Do 6dπ and 6hπ cross in PH¹⁵⁺?

An electron in ℝ³ has H = −½Δ − 15/r_A − 1/r_B in atomic units, with A and B fixed R apart. In ξ = (r_A+r_B)/R and η = (r_B−r_A)/R, the level 6dπ has axial angular momentum m = 1, 3 nodes in ξ and one node in η, and 6hπ has m = 1, no node in ξ and 4 nodes in η (the names are those of the united atom). Are their energies E(R) ever equal?

Bounds are rounded outwards (lower ones down, upper ones up). The column "apart by at least" and the percentage come from the printed bounds.

6dπ starts from charge 16's 6d as −32/9 − (32/189)R². 5pπ and 6dπ never cross, so at large R they end at −9/2 (n = 5 on A) and −25/8 (n = 6 on A), 6dπ with parabolic numbers n₁ = 3, n₂ = 1. There it is about −25/8 − 1/R + 6/(5R²).
6hπ starts from charge 16's 6h as −32/9 − 0.02486R². 2pπ, 3dπ, 4fπ, 5gπ and 6hπ never cross, so at large R they end at −225/8 (n = 2 on A), −25/2 (n = 3 on A), −225/32 (n = 4 on A), −9/2 (n = 5 on A) and −25/8 (n = 6 on A), 6hπ with parabolic numbers n₁ = 0, n₂ = 4. There it is about −25/8 − 1/R − 12/(5R²).
These series put 6dπ lower at small R and 6hπ lower at large R.

With E = −2p²/R², 2r_Ar_B(H−E) is the sum of X = −∂(ξ²−1)∂ + 1/(ξ²−1) + p²(ξ²−1) − 16Rξ on ξ > 1 and Y = −∂(1−η²)∂ + 1/(1−η²) + p²(1−η²) − 14Rη on |η| < 1. 6dπ pairs X's fourth eigenvalue α with Y's second β, and 6hπ the lowest with the fifth. As α + β grows with p and vanishes at the level, a level is above a trial energy exactly when its α + β > 0 there. On Laguerre and Legendre series, X and Y are diagonal plus a sum of squares. Dropping the squares beyond a cut gives exact floors under α and β, and zeroing the coefficients beyond it gives ceilings.
At R = 0.3 and p = 0.4002, 6dπ has α ≤ −6.2336 and β ≤ 6.2315, so α + β ≤ −0.0021; 6hπ has α ≥ −30.138 and β ≥ 30.149, so α + β ≥ 0.011. So 6dπ < −2(0.4002/0.3)² < 6hπ.
At R = 0.4 and p = 0.5335, 6dπ has α ≥ −6.332 and β ≥ 6.344, so α + β ≥ 0.012; 6hπ has α ≤ −30.28 and β ≤ 30.27, so α + β ≤ −0.01. So 6hπ < −2(0.5335/0.4)² < 6dπ.
Hence they cross between 0.3 and 0.4. At 0.4, cuts at N Laguerre and L Legendre terms give:
N | L | 6hπ | 6dπ | apart by at least | time
7 | 6 | [−3.60, −3.55] | [−5.09, −3.55] | overlap | 7 ms
8 | 6 | [−3.60, −3.55] | [−4.73, −3.55] | overlap | 8 ms
10 | 6 | [−3.60, −3.55] | [−4.18, −3.55] | overlap | 8 ms
12 | 6 | [−3.60, −3.55] | [−3.76, −3.55] | overlap | 9 ms
15 | 6 | [−3.594, −3.557] | [−3.555, −3.554] | 0.002 | 10 ms
15 | 8 | [−3.55957, −3.55955] | [−3.55499, −3.55498] | 0.00456 | 10 ms

Bisecting [0.3, 0.4], with cuts that enclose each level to 1/30 of their difference before rounding:
R | 6dπ | 6hπ | lower | N, L (each the larger of the two levels')
0.35 | [−3.55789, −3.55788] | [−3.55863, −3.55861] | 6hπ | 15, 8
0.32 | [−3.55907, −3.55906] | [−3.55812, −3.55810] | 6dπ | 17, 8
0.34 | [−3.55833, −3.55832] | [−3.55845, −3.55844] | 6hπ | 16, 9
0.33 | [−3.55873, −3.55872] | [−3.55828, −3.55827] | 6dπ | 16, 8
0.335 | [−3.55854, −3.55852] | [−3.55837, −3.55835] | 6dπ | 16, 8
0.338 | [−3.5584097, −3.5584096] | [−3.5584085, −3.5584083] | 6dπ | 16, 9
0.339 | [−3.558370, −3.558368] | [−3.558426, −3.558425] | 6hπ | 16, 9
A crossing lies in [0.338, 0.339], a range of 0.30%. The product RE falls as R grows, by the virial theorem, so the energy there is between 0.339×(−3.5584)/0.338 ≥ −3.569 and 0.338×(−3.5584)/0.339 ≤ −3.547, using long cuts for 6dπ's floor at 0.339 and its ceiling at 0.338.

There, uncertified, 6dπ has kinetic energy 3.545, ⟨ξ⟩ = 6.00 and ⟨η⟩ = −0.03 in its eigenfunctions of X and Y, and 6hπ has 3.564, 12.2 and −0.04, so the slopes differ by 0.019/0.338 ≈ 0.056. Both have m = 1, yet the non-crossing rule fails, because α is a further conserved quantity: about −6.28 for 6dπ and −30.2 for 6hπ.

Since RE falls, on a stretch [x, y] the difference 6dπ − 6hπ is at least (y × 6dπ's floor at y − x × 6hπ's ceiling at x)/y:
on [0.789, 0.8], (0.789×3.571 − 0.8×3.51)/0.8 ≥ 0.0118;
on [0.779, 0.789], (0.779×3.57 − 0.789×3.511)/0.789 ≥ 0.0137;
on [0.769, 0.779], (0.769×3.57 − 0.779×3.512)/0.779 ≥ 0.0121;
on [0.7593, 0.769], (0.7593×3.57 − 0.769×3.514)/0.769 ≥ 0.0109;
on [0.75, 0.7593], (0.75×3.569 − 0.7593×3.515)/0.7593 ≥ 0.0102;
on [0.741, 0.75], (0.741×3.569 − 0.75×3.516)/0.75 ≥ 0.0101;
on [0.7324, 0.741], (0.7324×3.569 − 0.741×3.517)/0.741 ≥ 0.0105;
on [0.4, 0.40032], (0.4×3.5595 − 0.40032×3.555)/0.40032 ≥ 0.00165.
With 179 more such stretches, not shown, that excludes a crossing from 0.4 to 0.8.